A local energy with a node for a well between two plateaus

(a) A particle on the line has H = −d²/dx² + V with V = (1/2) tanh³x + 8 tanh²x (ħ²/2m = 1). E₀ < E₁ < … are its levels. Bound the excited level E₁.
(b) As in (a), with V = (1/2) tanh³x + 20 tanh²x.

Bounds are rounded outwards (lower ones down, upper ones up). Gaps and percentages come from the rounded numbers as printed.

(a) Put t = tanh x ∈ (−1, 1), so that t′ = 1 − t² and V = t³/2 + 8t², which tends to 15/2 on the left and 17/2 on the right.

Let ξ = P exp(−∫W dx) have one node. States that vanish at ξ's node form a subspace of codimension one, on which Barta's argument works on each side, so E₁ ≥ inf U with U = Hξ/ξ = V + W′ − W² + (2WP′ − P″)/P. W is chosen to cancel the pole, and primes mean d/dx.

Take P = t + 1/24 and W = 4t/3 + 7/72. Then
  2WP′ − P″ = −14t³/3 − 7t²/36 + 14t/3 + 7/36 = (14/3 − 14t²/3)(t + 1/24)
  V + W′ − W² = t³/2 + 44t²/9 − 7t/27 + 6863/5184
  U = t³/2 + 2t²/9 − 7t/27 + 31055/5184
  U − 89/15 = t³/2 + 2t²/9 − 7t/27 + 1483/25920 = (t − 1/3)²(t/2 + 545/1089) + (20/363)(t + 41/240)² ≥ 0
so E₁ ≥ 89/15 > 5.9333.

Upper bound. The eigenvalues of H on any two-dimensional subspace, its Ritz values, lie above E₀ and E₁ in turn. Take φ = e^(−x/5) (sech x)^(7/5) and the orthogonal χ = (t + 1/7)φ. Matrix elements are taken as (g, Hh) = ∫(g′h′ + Vgh). Averaging over the normalized φ², (n + 14/5)⟨tⁿ⁺¹⟩ = n⟨tⁿ⁻¹⟩ − (2/5)⟨tⁿ⟩, so ⟨t⟩ = −1/7, ⟨t²⟩ = 37/133, ⟨t³⟩ = −11/133, ⟨t⁴⟩ = 577/3857 and ⟨t⁵⟩ = −3767/65569. Then
  (φ, Hφ) = ⟨t³/2 + 249t²/25 + 14t/25 + 1/25⟩ = −11/266 + 9213/3325 − 2/25 + 1/25 = 511/190
  (φ, Hχ) = ⟨t⁴/2 + 4001t³/350 + 382t²/175 − 32t/25 − 34/175⟩ = 577/7714 − 44011/46550 + 14134/23275 + 32/175 − 34/175 = −1060/3857
  (χ, Hχ) = ⟨t⁵/2 + 2433t⁴/175 + 10329t³/2450 − 5316t²/1225 − 136t/175 + 1156/1225⟩ = −3767/131138 + 1403841/674975 − 113619/325850 − 196692/162925 + 136/1225 + 1156/1225 = 711364/458983
  ‖χ‖² = ⟨t² + 2t/7 + 1/49⟩ = 37/133 − 2/49 + 1/49 = 240/931
The Ritz values solve (E − 511/190)(E − 177841/29580) = 14045/47937, so E₀ ≤ 4890517/1124040 − √((1867441/1124040)² + 14045/47937) < 2.6036 and E₁ ≤ 4890517/1124040 + √((1867441/1124040)² + 14045/47937) < 6.0982.

So 5.9333 ≤ E₁ ≤ 6.0982, a gap of 4.4% of the spacing E₁ − E₀ (3.72). Numerically (uncertified) E₁ ≈ 6.09160. On the same scale the lower bound misses it by 4.3%, and the upper by 0.18%.

(b) Put t = tanh x ∈ (−1, 1), so that t′ = 1 − t² and V = t³/2 + 20t², which tends to 39/2 on the left and 41/2 on the right.

Take P = t + 2/125 and W = 3t + 8/125. Then
  2WP′ − P″ = −8t³ − 16t²/125 + 8t + 16/125 = (8 − 8t²)(t + 2/125)
  V + W′ − W² = t³/2 + 8t² − 48t/125 + 46811/15625
  U = t³/2 − 48t/125 + 171811/15625
  U − 543/50 = t³/2 − 48t/125 + 4247/31250 = (1/2)(t − 1/2)²(t + 1) + (1363/125000 − 9t/1000) ≥ 0
so E₁ ≥ 543/50 = 10.86.

Upper bound. Take φ = sech³x and the orthogonal χ = tφ. Averaging over the normalized φ², (n + 6)⟨tⁿ⁺¹⟩ = n⟨tⁿ⁻¹⟩, so ⟨t⟩ = 0, ⟨t²⟩ = 1/7, ⟨t³⟩ = 0, ⟨t⁴⟩ = 1/21 and ⟨t⁵⟩ = 0. Then
  (φ, Hφ) = ⟨t³/2 + 29t²⟩ = 29/7
  (φ, Hχ) = ⟨t⁴/2 + 32t³ − 3t⟩ = 1/42
  (χ, Hχ) = ⟨t⁵/2 + 36t⁴ − 8t² + 1⟩ = 12/7 − 8/7 + 1 = 11/7
  ‖χ‖² = ⟨t²⟩ = 1/7
The Ritz values solve (E − 29/7)(E − 11) = 1/252, so E₀ ≤ 53/7 − √((24/7)² + 1/252) = 53/7 − √20743/42 < 4.1423 and E₁ ≤ 53/7 + √((24/7)² + 1/252) = 53/7 + √20743/42 < 11.0006.

So 10.8600 ≤ E₁ ≤ 11.0006, a gap of 2.0% of the spacing E₁ − E₀ (7.00). Numerically (uncertified) E₁ ≈ 10.99684. On the same scale the lower bound misses it by 2.0%, and the upper by 0.054%.